# Ruling out fractional charges with products of consecutive integers: H₇⁻ as a straight chain with spacing 0.80 Å

H₇⁻, as a straight chain with spacing 0.80 Å. We keep all 8 electrons, in 7 atom-centred combinations of RHF/STO-6G orbitals. They are 1 = s(H1), 2 = s(H2), 3 = s(H3), 4 = s(H4), 5 = s(H5), 6 = s(H6), 7 = s(H7). Only h_pp and the Coulomb integrals (pp|qq) are kept, with the mean field of the other repulsion integrals included in h.

H = Σ h_pq E_pq + ½ Σ (pq|rs) (E_pq E_rs − δ_qr E_ps), where E_pq = a†_p↑ a_q↑ + a†_p↓ a_q↓. It is defined by these rounded integrals, in units of 5 millihartree, with h_pq = h_qp and (pq|rs) = (qp|rs) = (rs|pq). Any others are zero.
h11 = −357, h22 = −434, h33 = −470, h44 = −481, h55 = −470, h66 = −434, h77 = −357
(11|11) = 171, (11|22) = 104, (11|33) = 61, (11|44) = 42, (11|55) = 32, (11|66) = 26, (11|77) = 21, (22|22) = 195, (22|33) = 114, (22|44) = 64, (22|55) = 43, (22|66) = 33, (22|77) = 26, (33|33) = 198, (33|44) = 114, (33|55) = 65, (33|66) = 43, (33|77) = 32, (44|44) = 198, (44|55) = 114, (44|66) = 64, (44|77) = 42, (55|55) = 198, (55|66) = 114, (55|77) = 61, (66|66) = 195, (66|77) = 104, (77|77) = 171

Proved bounds with decimals are rounded down, and the gaps between bounds come from the printed numbers. Means, estimates and other approximate numbers below are rounded one at a time, so a list of them can miss its exact total in the last digit, and one that shows as zero may just be small. The bounds and gains that are used to compare choices come from unrounded coefficients, so a proof with rounded ones can differ from them. Choices that are combined are tuned again together, so their gains do not simply add.

With no hopping, H depends only on the occupations n_p, which are 0, 1 or 2 and add up to 8:
H = Σ h_pp n_p + ½ Σ (pp|pp) n_p (n_p − 1) + Σ_{p<q} (pp|qq) n_p n_q.
Its lowest value E belongs to the best way of assigning whole electrons to the atoms' orbitals. Finding that is hard in general, and a lower bound that is to stay tight as a real molecule's bonds are pulled apart has to solve a problem of this type. The aim is to prove which assignment is best without listing them all.

## Letting the occupations be any real numbers

Eliminate n7 with the total, and complete the square in each of the others. The weights are all positive, and the constant that is left gives E ≥ −1621.98. All the squares vanish when every orbital has the same potential, as in electronegativity equalization, which happens at
n ≈ (1.50, 0.95, 1.02, 1.05, 1.02, 0.95, 1.50).

## A good assignment

Rounding these so as to keep their total gives the occupations 2111111, with the energy −1584. Now try moving one electron at a time.
From 2111111, the best moves change the energy by 45 for 1 → 2, 0 for 1 → 7, 41 for 2 → 7 and 41 for 6 → 7. None of them lowers it, so E ≤ −1584.

## Using that they are integers

Any sum q of occupations, with signs, is an integer, so (q − k)(q − k − 1) ≥ 0 for every integer k. Products of any two of the n_p and 2 − n_p are nonnegative too. We may subtract positive multiples of these from H, so long as its quadratic part stays positive, and complete the squares again. A product can help only if it is negative where the bound is now reached. And if the proof is to be exact, the product must be zero for the best assignment.

So in each round we use the unrounded occupations to evaluate (q − k)(q − k − 1) for every short sum q, with the k that makes it lowest, and every product of two of the n_p and 2 − n_p. Each table below has up to ten of the negative ones, picked to favour those that are short, strongly negative, and zero for our assignment. Rounding their tuned multiples can make the quadratic part negative, so we try five choices of safety margin and number of decimals, and keep the first whose bound rounds up to the highest integer.

## Round 1

With sums of up to four occupations, there are 560 products to choose from.

| product | its value there | gain, if it alone is added (computed) |
| --- | --- | --- |
| (n1 − 1)(n1 − 2) | −0.25 | 16.1 |
| (n7 − 1)(n7 − 2) | −0.25 | 16.1 |
| (n1 + n2 − 2)(n1 + n2 − 3) | −0.25 | 12.8 |
| (n1 + n3 − 2)(n1 + n3 − 3) | −0.25 | 6.5 |
| (n1 + n4 − 2)(n1 + n4 − 3) | −0.25 | 6.3 |
| (n1 + n5 − 2)(n1 + n5 − 3) | −0.25 | 6.8 |
| (n1 + n6 − 2)(n1 + n6 − 3) | −0.25 | 6.0 |
| (n2 + n7 − 2)(n2 + n7 − 3) | −0.25 | 6.0 |
| (n3 + n7 − 2)(n3 + n7 − 3) | −0.25 | 6.8 |
| (n5 + n7 − 2)(n5 + n7 − 3) | −0.25 | 6.5 |

Each of these is zero for 2111111.

Tuning all the multiples together, and leaving out those that add little, subtract
47(n7 − 1)(n7 − 2) + 45(n1 + n2 − 2)(n1 + n2 − 3) + 20(n1 + n3 − 2)(n1 + n3 − 3) + 16(n1 + n4 − 2)(n1 + n4 − 3) + 12(n1 + n5 − 2)(n1 + n5 − 3)
Completing the squares exactly then gives E ≥ −1587.65.

## Round 2

With the best multiples the quadratic part becomes flat in some directions, so the bound is now reached on a whole line or plane, and what matters is a product's mean over a distribution there. The distribution that the products so far can't rule out has means and variances of about
(1.39, 0.75, 1.24, 0.99, 1.05, 0.89, 1.69) and (0.24, 0.02, 0.00, 0.00, 0.00, 0.01, 0.22).

| product | its mean there | gain, if it alone is added (computed) |
| --- | --- | --- |
| (n3 − 1)(n3 − 2) | −0.18 | 0.7 |
| n2 (n2 − 1) | −0.17 | 0.3 |
| n6 (n6 − 1) | −0.08 | 0.1 |
| (n2 + n4 − 1)(n2 + n4 − 2) | −0.17 | 0.2 |
| (n2 + n6 − 1)(n2 + n6 − 2) | −0.23 | 0.8 |
| (n2 − n3 + 1)(n2 − n3) | −0.23 | 0.4 |
| (n3 + n4 − 2)(n3 + n4 − 3) | −0.18 | 1.2 |
| (n3 + n5 − 2)(n3 + n5 − 3) | −0.21 | 0.7 |
| (n3 − n4)(n3 − n4 − 1) | −0.19 | 0.4 |
| (n3 − n6)(n3 − n6 − 1) | −0.21 | 0.7 |

Each of these is zero for 2111111.

Tuning all the multiples together, and leaving out those that add little, subtract in all
49(n7 − 1)(n7 − 2) + 47(n1 + n2 − 2)(n1 + n2 − 3) + 22(n1 + n3 − 2)(n1 + n3 − 3) + 14(n1 + n4 − 2)(n1 + n4 − 3) + 8(n1 + n5 − 2)(n1 + n5 − 3) + 8(n3 + n4 − 2)(n3 + n4 − 3)
Completing the squares exactly then gives E ≥ −1586.98.

## Round 3

With the best multiples the quadratic part becomes flat in some directions, so the bound is now reached on a whole line or plane, and what matters is a product's mean over a distribution there. The distribution that the products so far can't rule out has means and variances of about
(1.18, 1.04, 1.00, 1.02, 1.07, 0.87, 1.82) and (0.18, 0.02, 0.02, 0.00, 0.00, 0.01, 0.15).

| product | its mean there | gain, if it alone is added (computed) |
| --- | --- | --- |
| (n5 − 1)(n5 − 2) | −0.07 | 0.2 |
| n6 (n6 − 1) | −0.11 | 0.1 |
| (n2 − n6)(n2 − n6 − 1) | −0.11 | 0.0 |
| (n3 + n6 − 1)(n3 + n6 − 2) | −0.10 | 0.0 |
| (n4 + n6 − 1)(n4 + n6 − 2) | −0.09 | 0.1 |
| (n4 − n6)(n4 − n6 − 1) | −0.12 | 0.1 |
| (n5 − n6)(n5 − n6 − 1) | −0.15 | 0.2 |
| (n6 + n7 − 2)(n6 + n7 − 3) | −0.12 | 1.8 |
| (n2 + n5 − n6 − 1)(n2 + n5 − n6 − 2) | −0.16 | 0.0 |
| (n4 + n5 − n6 − 1)(n4 + n5 − n6 − 2) | −0.16 | 0.2 |

Each of these is zero for 2111111.

Tuning all the multiples together, and leaving out those that add little, subtract in all
37(n7 − 1)(n7 − 2) + 46(n1 + n2 − 2)(n1 + n2 − 3) + 23(n1 + n3 − 2)(n1 + n3 − 3) + 12(n1 + n4 − 2)(n1 + n4 − 3) + 8(n3 + n4 − 2)(n3 + n4 − 3) + 8(n5 − 1)(n5 − 2) + 3(n4 − n6)(n4 − n6 − 1) + 29(n6 + n7 − 2)(n6 + n7 − 3)
Completing the squares exactly then gives E ≥ −1584.86.

## Result

Every assignment has an integer energy, so the bound can be rounded up. That proves that E = −1584 exactly for this Hamiltonian, and that no assignment is better than 2111111. Letting the occupations be any real numbers made the first bound too low by about 190 millihartree.

# The same method for H₇⁻ as a straight chain with spacing 1.00 Å

H₇⁻, as a straight chain with spacing 1.00 Å. We keep all 8 electrons, in 7 atom-centred combinations of RHF/STO-6G orbitals. They are 1 = s(H1), 2 = s(H2), 3 = s(H3), 4 = s(H4), 5 = s(H5), 6 = s(H6), 7 = s(H7). Only h_pp and the Coulomb integrals (pp|qq) are kept, with the mean field of the other repulsion integrals included in h.

H = Σ h_pq E_pq + ½ Σ (pq|rs) (E_pq E_rs − δ_qr E_ps), where E_pq = a†_p↑ a_q↑ + a†_p↓ a_q↓. It is defined by these rounded integrals, in units of 5 millihartree, with h_pq = h_qp and (pq|rs) = (qp|rs) = (rs|pq). Any others are zero.
h11 = −324, h22 = −396, h33 = −429, h44 = −437, h55 = −429, h66 = −396, h77 = −324
(11|11) = 166, (11|22) = 91, (11|33) = 51, (11|44) = 34, (11|55) = 26, (11|66) = 21, (11|77) = 17, (22|22) = 181, (22|33) = 96, (22|44) = 52, (22|55) = 35, (22|66) = 26, (22|77) = 21, (33|33) = 182, (33|44) = 96, (33|55) = 52, (33|66) = 35, (33|77) = 26, (44|44) = 182, (44|55) = 96, (44|66) = 52, (44|77) = 34, (55|55) = 182, (55|66) = 96, (55|77) = 51, (66|66) = 181, (66|77) = 91, (77|77) = 166

With no hopping, H depends only on the occupations n_p, which are 0, 1 or 2 and add up to 8:
H = Σ h_pp n_p + ½ Σ (pp|pp) n_p (n_p − 1) + Σ_{p<q} (pp|qq) n_p n_q.
Its lowest value E belongs to the best way of assigning whole electrons to the atoms' orbitals.

## Letting the occupations be any real numbers

Eliminate n7 with the total, and complete the square in each of the others. The weights are all positive, and the constant that is left gives E ≥ −1596.10. All the squares vanish when every orbital has the same potential, as in electronegativity equalization, which happens at
n ≈ (1.35, 1.03, 1.08, 1.08, 1.08, 1.03, 1.35).

## A good assignment

Rounding these so as to keep their total gives the occupations 2111111, with the energy −1554. Now try moving one electron at a time.
From 2111111, the best moves change the energy by 24 for 1 → 2, 27 for 1 → 3, 24 for 1 → 6 and 0 for 1 → 7. None of them lowers it, so E ≤ −1554.

## Round 1

With sums of up to four occupations, there are 560 products to choose from.

| product | its value there | gain, if it alone is added (computed) |
| --- | --- | --- |
| (n1 − 1)(n1 − 2) | −0.23 | 8.2 |
| (n7 − 1)(n7 − 2) | −0.23 | 8.2 |
| (n1 + n2 − 2)(n1 + n2 − 3) | −0.24 | 8.8 |
| (n1 + n3 − 2)(n1 + n3 − 3) | −0.25 | 5.7 |
| (n1 + n4 − 2)(n1 + n4 − 3) | −0.25 | 6.0 |
| (n1 + n5 − 2)(n1 + n5 − 3) | −0.25 | 5.8 |
| (n1 + n6 − 2)(n1 + n6 − 3) | −0.24 | 4.5 |
| (n3 + n7 − 2)(n3 + n7 − 3) | −0.25 | 5.8 |
| (n4 + n7 − 2)(n4 + n7 − 3) | −0.25 | 6.0 |
| (n5 + n7 − 2)(n5 + n7 − 3) | −0.25 | 5.7 |

Each of these is zero for 2111111.

Tuning all the multiples together, and leaving out those that add little, subtract
49(n7 − 1)(n7 − 2) + 44(n1 + n2 − 2)(n1 + n2 − 3) + 23(n1 + n3 − 2)(n1 + n3 − 3) + 16(n1 + n4 − 2)(n1 + n4 − 3) + 10(n1 + n5 − 2)(n1 + n5 − 3)
Completing the squares exactly then gives E ≥ −1565.15.

## Round 2

With the best multiples the quadratic part becomes flat in some directions, so the bound is now reached on a whole line or plane, and what matters is a product's mean over a distribution there. The distribution that the products so far can't rule out has means and variances of about
(1.13, 0.98, 1.23, 1.10, 1.12, 1.19, 1.25) and (0.19, 0.02, 0.00, 0.00, 0.00, 0.01, 0.19).

| product | its mean there | gain, if it alone is added (computed) |
| --- | --- | --- |
| (n3 − 1)(n3 − 2) | −0.18 | 0.7 |
| (n4 − 1)(n4 − 2) | −0.09 | 0.3 |
| (n5 − 1)(n5 − 2) | −0.10 | 0.7 |
| (n6 − 1)(n6 − 2) | −0.14 | 0.9 |
| (n1 + n7 − 2)(n1 + n7 − 3) | −0.24 | 2.3 |
| (n3 + n4 − 2)(n3 + n4 − 3) | −0.22 | 2.2 |
| (n3 + n5 − 2)(n3 + n5 − 3) | −0.23 | 1.0 |
| (n3 + n6 − 2)(n3 + n6 − 3) | −0.22 | 2.0 |
| (n4 + n6 − 2)(n4 + n6 − 3) | −0.20 | 1.2 |
| (n5 + n6 − 2)(n5 + n6 − 3) | −0.20 | 2.3 |

Each of these is zero for 2111111.

Tuning all the multiples together, and leaving out those that add little, subtract in all
48.2(n7 − 1)(n7 − 2) + 45.9(n1 + n2 − 2)(n1 + n2 − 3) + 21.5(n1 + n3 − 2)(n1 + n3 − 3) + 15.4(n1 + n4 − 2)(n1 + n4 − 3) + 10.6(n1 + n5 − 2)(n1 + n5 − 3) + 12.8(n4 − 1)(n4 − 2) + 17.9(n5 − 1)(n5 − 2) + 14.4(n1 + n7 − 2)(n1 + n7 − 3) + 12.1(n3 + n4 − 2)(n3 + n4 − 3) + 3.9(n3 + n6 − 2)(n3 + n6 − 3) + 2.6(n5 + n6 − 2)(n5 + n6 − 3)
Completing the squares exactly then gives E ≥ −1556.34.

## Round 3

With the best multiples the quadratic part becomes flat in some directions, so the bound is now reached on a whole line or plane, and what matters is a product's mean over a distribution there. The distribution that the products so far can't rule out has means and variances of about
(1.02, 1.20, 1.03, 1.02, 1.00, 1.05, 1.67) and (0.01, 0.11, 0.10, 0.02, 0.00, 0.08, 0.22).

| product | its mean there | gain, if it alone is added (computed) |
| --- | --- | --- |
| (n2 + n3 − 2)(n2 + n3 − 3) | −0.17 | 0.8 |
| (n3 − n7 + 1)(n3 − n7) | −0.13 | 0.1 |
| (n4 + n7 − 2)(n4 + n7 − 3) | −0.11 | 0.2 |
| (n6 + n7 − 2)(n6 + n7 − 3) | −0.16 | 2.0 |
| (n1 + n2 + n3 − 3)(n1 + n2 + n3 − 4) | −0.18 | 1.7 |
| (n1 + n6 + n7 − 3)(n1 + n6 + n7 − 4) | −0.16 | 0.7 |
| (n2 + n3 + n5 − 3)(n2 + n3 + n5 − 4) | −0.18 | 0.8 |
| (n3 + n5 − n7)(n3 + n5 − n7 − 1) | −0.17 | 0.1 |
| (n3 − n6 − n7 + 2)(n3 − n6 − n7 + 1) | −0.20 | 0.6 |
| (n4 + n6 + n7 − 3)(n4 + n6 + n7 − 4) | −0.18 | 0.9 |

Each of these is zero for 2111111.

Tuning all the multiples together, and leaving out those that add little, subtract in all
39(n7 − 1)(n7 − 2) + 45(n1 + n2 − 2)(n1 + n2 − 3) + 22(n1 + n3 − 2)(n1 + n3 − 3) + 15(n1 + n4 − 2)(n1 + n4 − 3) + 2(n4 − 1)(n4 − 2) + 8(n1 + n7 − 2)(n1 + n7 − 3) + 15(n3 + n4 − 2)(n3 + n4 − 3) + 10(n5 + n6 − 2)(n5 + n6 − 3) + 20(n6 + n7 − 2)(n6 + n7 − 3) + 7(n1 + n2 + n3 − 3)(n1 + n2 + n3 − 4) + 13(n1 + n6 + n7 − 3)(n1 + n6 + n7 − 4)
Completing the squares exactly then gives E ≥ −1554.40.

## Result

Every assignment has an integer energy, so the bound can be rounded up. That proves that E = −1554 exactly for this Hamiltonian, and that no assignment is better than 2111111. Letting the occupations be any real numbers made the first bound too low by about 211 millihartree.

# The same method for H₇⁻ as a straight chain with spacing 1.50 Å

H₇⁻, as a straight chain with spacing 1.50 Å. We keep all 8 electrons, in 7 atom-centred combinations of RHF/STO-6G orbitals. They are 1 = s(H1), 2 = s(H2), 3 = s(H3), 4 = s(H4), 5 = s(H5), 6 = s(H6), 7 = s(H7). Only h_pp and the Coulomb integrals (pp|qq) are kept, with the mean field of the other repulsion integrals included in h.

H = Σ h_pq E_pq + ½ Σ (pq|rs) (E_pq E_rs − δ_qr E_ps), where E_pq = a†_p↑ a_q↑ + a†_p↓ a_q↓. It is defined by these rounded integrals, in units of 5 millihartree, with h_pq = h_qp and (pq|rs) = (qp|rs) = (rs|pq). Any others are zero.
h11 = −263, h22 = −320, h33 = −342, h44 = −348, h55 = −342, h66 = −320, h77 = −263
(11|11) = 159, (11|22) = 68, (11|33) = 35, (11|44) = 23, (11|55) = 18, (11|66) = 14, (11|77) = 12, (22|22) = 163, (22|33) = 69, (22|44) = 35, (22|55) = 23, (22|66) = 18, (22|77) = 14, (33|33) = 163, (33|44) = 69, (33|55) = 35, (33|66) = 23, (33|77) = 18, (44|44) = 163, (44|55) = 69, (44|66) = 35, (44|77) = 23, (55|55) = 163, (55|66) = 69, (55|77) = 35, (66|66) = 163, (66|77) = 68, (77|77) = 159

With no hopping, H depends only on the occupations n_p, which are 0, 1 or 2 and add up to 8:
H = Σ h_pp n_p + ½ Σ (pp|pp) n_p (n_p − 1) + Σ_{p<q} (pp|qq) n_p n_q.
Its lowest value E belongs to the best way of assigning whole electrons to the atoms' orbitals.

## Letting the occupations be any real numbers

Eliminate n7 with the total, and complete the square in each of the others. The weights are all positive, and the constant that is left gives E ≥ −1410.76. All the squares vanish when every orbital has the same potential, as in electronegativity equalization, which happens at
n ≈ (1.21, 1.11, 1.11, 1.12, 1.11, 1.11, 1.21).

## A good assignment

Rounding these so as to keep their total gives the occupations 2111111, with the energy −1359. Now try moving one electron at a time.
From 2111111, the best moves change the energy by 4 for 1 → 2, 4 for 1 → 3, 3 for 1 → 4 and 0 for 1 → 7. None of them lowers it, so E ≤ −1359.

## Round 1

With sums of up to four occupations, there are 560 products to choose from.

| product | its value there | gain, if it alone is added (computed) |
| --- | --- | --- |
| (n1 − 1)(n1 − 2) | −0.17 | 3.3 |
| (n7 − 1)(n7 − 2) | −0.17 | 3.3 |
| (n1 + n2 − 2)(n1 + n2 − 3) | −0.22 | 6.3 |
| (n1 + n3 − 2)(n1 + n3 − 3) | −0.22 | 3.8 |
| (n1 + n4 − 2)(n1 + n4 − 3) | −0.22 | 4.1 |
| (n1 + n5 − 2)(n1 + n5 − 3) | −0.22 | 3.8 |
| (n1 + n7 − 2)(n1 + n7 − 3) | −0.24 | 7.6 |
| (n3 + n7 − 2)(n3 + n7 − 3) | −0.22 | 3.8 |
| (n4 + n7 − 2)(n4 + n7 − 3) | −0.22 | 4.1 |
| (n5 + n7 − 2)(n5 + n7 − 3) | −0.22 | 3.8 |

Each of these is zero for 2111111.

Tuning all the multiples together, and leaving out those that add little, subtract
36(n1 + n2 − 2)(n1 + n2 − 3) + 22(n1 + n3 − 2)(n1 + n3 − 3) + 14(n1 + n4 − 2)(n1 + n4 − 3) + 13(n3 + n7 − 2)(n3 + n7 − 3) + 22(n4 + n7 − 2)(n4 + n7 − 3) + 18(n5 + n7 − 2)(n5 + n7 − 3)
Completing the squares exactly then gives E ≥ −1386.11.

## Round 2

With the best multiples the quadratic part becomes flat in some directions, so the bound is now reached on a whole line or plane, and what matters is a product's mean over a distribution there. The distribution that the products so far can't rule out has means and variances of about
(0.97, 1.23, 1.08, 1.08, 1.22, 1.27, 1.14) and (0.08, 0.02, 0.00, 0.00, 0.01, 0.03, 0.13).

| product | its mean there | gain, if it alone is added (computed) |
| --- | --- | --- |
| (n2 − 1)(n2 − 2) | −0.16 | 1.5 |
| (n5 − 1)(n5 − 2) | −0.16 | 2.1 |
| (n6 − 1)(n6 − 2) | −0.16 | 1.4 |
| (n2 + n3 − 2)(n2 + n3 − 3) | −0.21 | 2.9 |
| (n2 + n4 − 2)(n2 + n4 − 3) | −0.21 | 0.8 |
| (n2 + n5 − 2)(n2 + n5 − 3) | −0.25 | 2.6 |
| (n3 + n6 − 2)(n3 + n6 − 3) | −0.21 | 1.7 |
| (n4 + n6 − 2)(n4 + n6 − 3) | −0.21 | 1.8 |
| (n5 + n6 − 2)(n5 + n6 − 3) | −0.25 | 5.1 |
| (n6 + n7 − 2)(n6 + n7 − 3) | −0.21 | 4.9 |

Each of these is zero for 2111111.

Tuning all the multiples together, and leaving out those that add little, subtract in all
37(n1 + n2 − 2)(n1 + n2 − 3) + 20.2(n1 + n3 − 2)(n1 + n3 − 3) + 12.9(n1 + n4 − 2)(n1 + n4 − 3) + 9.1(n3 + n7 − 2)(n3 + n7 − 3) + 14.7(n4 + n7 − 2)(n4 + n7 − 3) + 16.2(n5 + n7 − 2)(n5 + n7 − 3) + 14.5(n2 + n3 − 2)(n2 + n3 − 3) + 9.7(n4 + n6 − 2)(n4 + n6 − 3) + 20.8(n5 + n6 − 2)(n5 + n6 − 3) + 29.7(n6 + n7 − 2)(n6 + n7 − 3)
Completing the squares exactly then gives E ≥ −1372.94.

## Round 3

With the best multiples the quadratic part becomes flat in some directions, so the bound is now reached on a whole line or plane, and what matters is a product's mean over a distribution there. The distribution that the products so far can't rule out has means and variances of about
(1.24, 1.12, 0.99, 1.38, 1.04, 0.99, 1.23) and (0.11, 0.02, 0.08, 0.12, 0.05, 0.02, 0.10).

| product | its mean there | gain, if it alone is added (computed) |
| --- | --- | --- |
| (n2 − 1)(n2 − 2) | −0.08 | 0.3 |
| (n4 − 1)(n4 − 2) | −0.11 | 1.7 |
| (n7 − 1)(n7 − 2) | −0.08 | 1.9 |
| (n1 + n7 − 2)(n1 + n7 − 3) | −0.25 | 3.7 |
| (n2 + n7 − 2)(n2 + n7 − 3) | −0.20 | 1.8 |
| (n3 + n4 − 2)(n3 + n4 − 3) | −0.23 | 2.7 |
| (n4 + n5 − 2)(n4 + n5 − 3) | −0.22 | 2.7 |
| (n4 − n6)(n4 − n6 − 1) | −0.18 | 1.0 |
| (n2 + n3 + n4 − 3)(n2 + n3 + n4 − 4) | −0.22 | 3.1 |
| (n2 + n4 + n5 − 3)(n2 + n4 + n5 − 4) | −0.23 | 2.2 |

Each of these is zero for 2111111.

Tuning all the multiples together, and leaving out those that add little, subtract in all
37(n1 + n2 − 2)(n1 + n2 − 3) + 16.6(n1 + n3 − 2)(n1 + n3 − 3) + 11.4(n1 + n4 − 2)(n1 + n4 − 3) + 8.1(n3 + n7 − 2)(n3 + n7 − 3) + 10.5(n4 + n7 − 2)(n4 + n7 − 3) + 13.4(n5 + n7 − 2)(n5 + n7 − 3) + 19.5(n2 + n3 − 2)(n2 + n3 − 3) + 5.4(n4 + n6 − 2)(n4 + n6 − 3) + 21.1(n5 + n6 − 2)(n5 + n6 − 3) + 33.1(n6 + n7 − 2)(n6 + n7 − 3) + 16.3(n1 + n7 − 2)(n1 + n7 − 3) + 9.6(n2 + n7 − 2)(n2 + n7 − 3) + 13.8(n3 + n4 − 2)(n3 + n4 − 3) + 19.1(n4 + n5 − 2)(n4 + n5 − 3) + 6.9(n2 + n3 + n4 − 3)(n2 + n3 + n4 − 4)
Completing the squares exactly then gives E ≥ −1360.87.

## Round 4

With the best multiples the quadratic part becomes flat in some directions, so the bound is now reached on a whole line or plane, and what matters is a product's mean over a distribution there. The distribution that the products so far can't rule out has means and variances of about
(1.26, 1.07, 1.08, 1.01, 1.24, 1.23, 1.12) and (0.11, 0.04, 0.03, 0.09, 0.06, 0.06, 0.18).

| product | its mean there | gain, if it alone is added (computed) |
| --- | --- | --- |
| (n1 − 1)(n1 − 2) | −0.08 | 1.4 |
| (n5 − 1)(n5 − 2) | −0.12 | 0.7 |
| (n6 − 1)(n6 − 2) | −0.11 | 0.8 |
| (n1 + n5 − 2)(n1 + n5 − 3) | −0.24 | 1.4 |
| (n1 + n6 − 2)(n1 + n6 − 3) | −0.24 | 1.8 |
| (n2 + n5 − 2)(n2 + n5 − 3) | −0.17 | 0.2 |
| (n2 + n6 − 2)(n2 + n6 − 3) | −0.16 | 0.2 |
| (n3 + n5 − 2)(n3 + n5 − 3) | −0.19 | 0.5 |
| (n3 + n6 − 2)(n3 + n6 − 3) | −0.18 | 0.3 |
| (n1 + n6 − n3 − 1)(n1 + n6 − n3 − 2) | −0.23 | 0.5 |

Each of these is zero for 2111111.

Tuning all the multiples together, and leaving out those that add little, subtract in all
32.3(n1 + n2 − 2)(n1 + n2 − 3) + 12.7(n1 + n3 − 2)(n1 + n3 − 3) + 6.8(n1 + n4 − 2)(n1 + n4 − 3) + 9.8(n3 + n7 − 2)(n3 + n7 − 3) + 12(n4 + n7 − 2)(n4 + n7 − 3) + 13.5(n5 + n7 − 2)(n5 + n7 − 3) + 17.6(n2 + n3 − 2)(n2 + n3 − 3) + 8.3(n4 + n6 − 2)(n4 + n6 − 3) + 22.2(n5 + n6 − 2)(n5 + n6 − 3) + 32.9(n6 + n7 − 2)(n6 + n7 − 3) + 11.5(n1 + n7 − 2)(n1 + n7 − 3) + 10.7(n2 + n7 − 2)(n2 + n7 − 3) + 9.5(n3 + n4 − 2)(n3 + n4 − 3) + 18.9(n4 + n5 − 2)(n4 + n5 − 3) + 13.4(n2 + n3 + n4 − 3)(n2 + n3 + n4 − 4) + 16.2(n1 − 1)(n1 − 2) + 4.8(n3 + n5 − 2)(n3 + n5 − 3)
Completing the squares exactly then gives E ≥ −1359.07.

## Result

Every assignment has an integer energy, so the bound can be rounded up. That proves that E = −1359 exactly for this Hamiltonian, and that no assignment is better than 2111111. Letting the occupations be any real numbers made the first bound too low by about 259 millihartree.